Sums of squares for a spin-½ chain with XYY, YYX, XZ, ZX and ZZ terms

Each site n ∈ ℤ has a spin ½, with Pauli matrices Xₙ, Yₙ, Zₙ, and

H = Σₙ [XₙYₙ₊₁Yₙ₊₂ + YₙYₙ₊₁Xₙ₊₂ − XₙZₙ₊₁ − ZₙXₙ₊₁ + 0.75 ZₙZₙ₊₁].

Bound the ground-state energy per site, e, by writing H as a constant plus squares.

Bounds are rounded outwards (lower ones down, upper ones up). Gaps come from the printed numbers.

Term by term, e ≥ −4.75. Anticommuting terms do better, with a term shared among its translates where that helps: (−0.5X₁Z₂ + 0.75Z₁Z₂ + X₂Y₃Y₄ − 0.5X₂Z₃)² = 2.0625 and (0.5Y₁Y₂X₃ + 0.5Y₂Y₃X₄ − Z₃X₄)² = 1.5, so e ≥ −√2.0625 − √1.5 ≥ −2.661.

A square A†A has a nonnegative mean, and a Pauli string's lies in [−1, 1]. Write ≃ for equality once summed over translates.
A = 10 − 4Z₂X₃ − 4Z₃X₄ + 3Z₃Z₄ + 8Y₁Y₂X₃ has A†A = 205 − 80Z₂X₃ − 80Z₃X₄ + 60Z₃Z₄ + 160Y₁Y₂X₃ ≃ 205 − 160Z₁X₂ + 60Z₁Z₂ + 160Y₁Y₂X₃.
B = 10 − 4X₁Z₂ + 3Z₁Z₂ − 4X₂Z₃ + 8X₂Y₃Y₄ has B†B = 205 − 80X₁Z₂ + 60Z₁Z₂ − 80X₂Z₃ + 160X₂Y₃Y₄ ≃ 205 − 160X₁Z₂ + 60Z₁Z₂ + 160X₁Y₂Y₃.
The summand of H is then ≃ 0.00625 A†A + 0.00625 B†B − 2.5625, so e ≥ −2.5625.

A better choice:
C = 7 − X₂Z₃ + 3X₁Y₂Y₃ + 4X₂Y₃Y₄ + 4X₃Y₄Y₅ has C†C = 91 − 14X₂Z₃ + 42X₁Y₂Y₃ − 6X₁Z₂X₃ + 56X₂Y₃Y₄ + 56X₃Y₄Y₅ ≃ 91 − 14X₁Z₂ + 154X₁Y₂Y₃ − 6X₁Z₂X₃.
D = 6 − 2Z₂X₃ − 3Z₃X₄ + 2Z₃Z₄ + 4Y₁Y₂X₃ + Y₂Y₃X₄ has D†D = 70 − 24Z₂X₃ − 36Z₃X₄ + 24Z₃Z₄ + 48Y₁Y₂X₃ − 4X₂Z₃X₄ + 4Y₂X₃Y₄ + 12Y₂Y₃X₄ ≃ 70 − 60Z₁X₂ + 24Z₁Z₂ − 4X₁Z₂X₃ + 4Y₁X₂Y₃ + 60Y₁Y₂X₃.
E = 11 − 6X₁Z₂ + 5Z₁Z₂ − 7X₂Z₃ − 2X₁Y₂Y₃ + 6X₂Y₃Y₄ has E†E = 271 − 132X₁Z₂ + 110Z₁Z₂ − 154X₂Z₃ − 44X₁Y₂Y₃ + 28X₁Z₂X₃ − 20Y₁X₂Y₃ + 132X₂Y₃Y₄ ≃ 271 − 286X₁Z₂ + 110Z₁Z₂ + 88X₁Y₂Y₃ + 28X₁Z₂X₃ − 20Y₁X₂Y₃.
The summand of H is then ≃ 0.0046 C†C + 0.0167 D†D + 0.00327 E†E − 2.47377 − 0.00038 X₁Z₂ + 0.002 Z₁X₂ − 0.0105 Z₁Z₂ + 0.00384 X₁Y₂Y₃ + 0.00284 X₁Z₂X₃ − 0.0014 Y₁X₂Y₃ − 0.002 Y₁Y₂X₃, so e ≥ −2.49673, after subtracting the sizes of the leftover strings.

Matrix-product states of bond dimension χ give e ≤ −2.099 (χ = 2), −2.126 (χ = 4) and −2.131 (χ = 8 to 32). From its unrounded means, the best has ⟨C†C⟩ = 19.6, ⟨D†D⟩ = 8.8 and ⟨E†E⟩ = 31.7. With their weights these contribute 0.090 + 0.147 + 0.104 = 0.341 to its excess of about 0.366 over −2.49673, and the leftover strings the rest. The best product state found has −1.443, which puts the correlation energy at about 0.688. Gaps to −2.131 below are fractions of that.

A semidefinite program finds the best squares built from all strings, of limited length, in a window of sites, with leftover terms of H bounded by their size:

most factors | most sites spanned | window | strings | e ≥ | gap | time
1 | 1 | 4 | 13 | −4.13601 | 291% | 0.02 s
1 | 1 | 12 | 37 | −4.13601 | 291% | 0.04 s
2 | 2 | 4 | 40 | −2.380 | 36% | 0.03 s
2 | 2 | 10 | 112 | −2.293 | 24% | 0.5 s
2 | 3 | 6 | 100 | −2.213 | 12% | 0.3 s
3 | 3 | 4 | 112 | −2.243 | 16% | 0.2 s
3 | 3 | 6 | 208 | −2.203 | 10% | 2 s
2 | 3 | 10 | 184 | −2.183 | 7.6% | 2 s

So −2.183 ≤ e ≤ −2.131. The lower bound comes from the row (2, 3, 10), by a separate certificate that is not printed. The row (2, 3, 6) falls from −2.213 to −2.235 when the squares may not use Yₙ anywhere, −2.227 without Xₙ, −2.225 without XₙYₙ₊₁, −2.225 without YₙXₙ₊₁, −2.222 without YₙZₙ₊₁, −2.222 without ZₙYₙ₊₁, −2.220 without ZₙXₙ₊₁ and −2.220 without XₙZₙ₊₁. Other strings, which it uses no more than these, were not tested.

uncertified mean | best row's optimum | trial state
XₙYₙ₊₁Yₙ₊₂ | −0.475 | −0.440
YₙYₙ₊₁Xₙ₊₂ | −0.475 | −0.440
XₙZₙ₊₁ | 0.478 | 0.515
ZₙXₙ₊₁ | 0.478 | 0.515
ZₙZₙ₊₁ | −0.369 | −0.294
XₙZₙ₊₁Xₙ₊₂ | −0.517 | −0.605
YₙXₙ₊₁Yₙ₊₂ | 0.264 | 0.197